Four strictly correlated electrons in a row of two model atoms

On a continuous line, the density ρ is a sum of normalized peaks, with weights 1 for exp(−3|x|) and 3 for exp(−|x − 2|). Pairs at distance d repel with w = 1/(d + 1). V is the least mean repulsion of any plan, a joint distribution of the four positions with density ρ.

Bounds on the repulsion are rounded outwards (lower ones down, upper ones up), but the terms of a sum to the nearest. Gaps come from the printed numbers.

Let N(x) be the mean number to the left of x. For falling, convex w, Seidl's plan is optimal (Colombo, De Pascale and Di Marino): draw t uniformly from (0, 1), and put the electrons where N(x) = t, t + 1, t + 2 and t + 3. It keeps the count in every interval as steady as whole numbers allow. Here the electrons' territories meet at x = 0.23, 1.60 and 2.41.

To bound its energy, cut t into K equal slices. Since w is convex, a pair's mean repulsion in a slice is at least w at its mean distance (Jensen), and at most the chord of w there, drawn across all distances that the positions' ranges allow (w at the least, if they are unbounded). For K = 5, with the chords from unrounded positions:
t | ranges of the positions | mean positions | repulsion ≥ | ≤
0 to 0.2 | −∞ to −0.58, 0.23 to 0.47, 1.60 to 1.78, 2.41 to 2.63 | −1.295, 0.338, 1.691, 2.513 | 0.3798 + 0.2509 + 0.2080 + 0.4250 + 0.3150 + 0.5488 ≥ 2.127 | 2.419
0.2 to 0.4 | −0.58 to −0.24, 0.47 to 0.79, 1.78 to 1.93, 2.63 to 2.92 | −0.389, 0.623, 1.857, 2.766 | 0.4970 + 0.3081 + 0.2407 + 0.4476 + 0.3182 + 0.5238 ≥ 2.335 | 2.367
0.4 to 0.6 | −0.24 to −0.07, 0.79 to 1.11, 1.93 to 2.07, 2.92 to 3.32 | −0.148, 0.955, 2.001, 3.105 | 0.4755 + 0.3176 + 0.2351 + 0.4888 + 0.3175 + 0.4753 ≥ 2.309 | 2.337
0.6 to 0.8 | −0.07 to 0.06, 1.11 to 1.38, 2.07 to 2.22, 3.32 to 4.01 | −0.002, 1.252, 2.145, 3.629 | 0.4437 + 0.3178 + 0.2159 + 0.5283 + 0.2961 + 0.4026 ≥ 2.204 | 2.235
0.8 to 1 | 0.06 to 0.23, 1.38 to 1.60, 2.22 to 2.41, 4.01 to ∞ | 0.1384, 1.4936, 2.3120, 5.0149 | 0.4246 + 0.3151 + 0.1702 + 0.5499 + 0.2212 + 0.2701 ≥ 1.951 | 2.185

Averaging over the slices, with the last upper bound standing for V in gap/V:
K | V ≥ | V ≤ | gap/V | time
1 | 2.13 | 3.96 | 83% | 0.03 s
2 | 2.16 | 2.69 | 24% | 0.01 s
5 | 2.1852 | 2.3086 | 5.6% | 0.02 s
20 | 2.1962 | 2.2129 | 0.76% | 0.06 s
100 | 2.19805 | 2.19981 | 0.080% | 0.4 s
500 | 2.198233 | 2.198443 | 0.0096% | 2 s

The dual certificate is the Kantorovich potential u, whose slope at x is the leftward force from the other electrons when one is at x. With u(−∞) = 0, uncertified and from unrounded positions:
x | ρ | N(x) | the others | u′ | u
−3 | 0.010 | 0.010 | 0.2, 1.6, 2.4 | 0.11 | 0.57
−2 | 0.031 | 0.029 | 0.3, 1.6, 2.4 | 0.17 | 0.71
−1 | 0.15 | 0.100 | 0.3, 1.7, 2.5 | 0.31 | 0.94
0 | 1.7 | 0.703 | 1.3, 2.1, 3.6 | 0.34 | 1.31
1 | 0.63 | 1.527 | −0.1, 2.0, 3.2 | 0.12 | 1.45
2 | 1.5 | 2.499 | −0.1, 1.0, 3.1 | −0.11 | 1.55
3 | 0.55 | 3.448 | −0.2, 0.9, 2.0 | −0.40 | 1.19
4 | 0.20 | 3.797 | 0.1, 1.4, 2.2 | −0.25 | 0.87
5 | 0.075 | 3.925 | 0.2, 1.5, 2.3 | −0.15 | 0.68
6 | 0.027 | 3.973 | 0.2, 1.6, 2.4 | −0.10 | 0.55
7 | 0.010 | 3.990 | 0.2, 1.6, 2.4 | −0.07 | 0.46

Moving the peaks, with their shapes fixed (K = 200):
centres | V ≥ | V ≤
0, 1 | 2.52569 | 2.52636
0, 1.5 | 2.35449 | 2.35518
0, 3 | 1.95747 | 1.95821
0, 4 | 1.79625 | 1.79696